Relaxation rate of a birth–death process with division

A count n = 0, 1, 2, … rises by one at rate b(n) = 6 + n (inflow + division) and falls by one at rate d(n) = 6n + 16 min(n, 1) (decay + service). Bound the generator's gap Δ, with no cut-off on n.

Bounds are rounded outwards (lower ones down, upper ones up), and the constant B in Hardy's inequality is rounded up. Percentages come from the printed bounds.

For any observable f, the differences f(n+1) − f(n) decay under a tridiagonal matrix whose row n is −d(n), a(n) = b(n) + d(n+1), −b(n+1). Constants drop out, so its lowest level is Δ. A positive trial vector with successive ratios v(n) gives Chen's Barta-type bound Δ ≥ inf κ(n), κ = a(n) − d(n)/v(n−1) − b(n+1)v(n).
With v = 1, κ = 5 for n ≥ 1, and runs 21, 5, 5, 5, 5, 5, …. Its least value is at n = 1, so Δ ≥ 5.
With v = 5/3, κ = (26n + 101)/15 for n ≥ 1, and runs 49/3, 127/15, 10.2, 179/15, 41/3, 15.4, …. Its least value is at n = 1, so Δ ≥ 127/15.

From π(n+1)/π(n) = b(n)/d(n+1), the equilibrium π runs 0.734, 0.200, 0.050, 0.012, 0.0027, …, with median 0. Hardy's inequality gives Δ ≥ 1/(4B), where B is the largest product of a tail's probability and the resistance Σ1/(πb) between it and the median. From the unrounded π, the largest is 0.06524 × 0.9401 for n ≥ 2. So Δ ≥ 1/(4 × 0.0614) ≥ 4.07.

To force κ ≥ x, take p(n) = b(n+1)v(n) from the pivots p(n) = a(n) − x − b(n)d(n)/p(n−1):
n | b | d | a | p at x = 12, rounded down | at 12.2, up
0 | 6 | 0 | 28 | 16 | 15.8
1 | 7 | 22 | 35 | 13.3 | 13.1
2 | 8 | 28 | 42 | 13.1 | 12.8
3 | 9 | 34 | 49 | 13.6 | 12.9
4 | 10 | 40 | 56 | 14.5 | 12.8
5 | 11 | 46 | 63 | 16.1 | 11.3
6 | 12 | 52 | 70 | – | 2.58
7 | 13 | 58 | 77 | – | −227
As p(5) ≥ (4/3)b(6), continue with v = 4/3. Then κ(6 + j) − 12 ≥ (7j + 10)/6 ≥ 0, so Δ ≥ 12. The pivot −227 shows that a finite block has a level at or below 12.2, so Δ ≤ 12.2.

The same two tests, with x optimized:
pivots kept | tail v | Δ ≥ | Δ ≤ | width over the best upper bound | seconds
2 | 7/4 | 10.2 | 18.7 | 70% | 0.03
4 | 7/5 | 11.98 | 13.4 | 12% | 0.03
6 | 5/4 | 12.0788 | 12.31 | 1.9% | 0.02
7 | 11/9 | 12.0826 | 12.167 | 0.70% | 0.03
9 | 7/6 | 12.0853 | 12.0948 | 0.079% | 0.02
11 | 8/7 | 12.0854 | 12.0864 | 0.0083% | 0.03
13 | 10/9 | 12.0855 | 12.0856 | <0.001% | 0.03

So 12.0855 ≤ Δ ≤ 12.0856, a width of under 0.001% of the upper bound. Hardy reaches 34% of that bound, and v = 5/3 reaches 70%. The test function n has ⟨b⟩/Var n ≈ 6.35/0.447, about 1.18 times that bound (uncertified).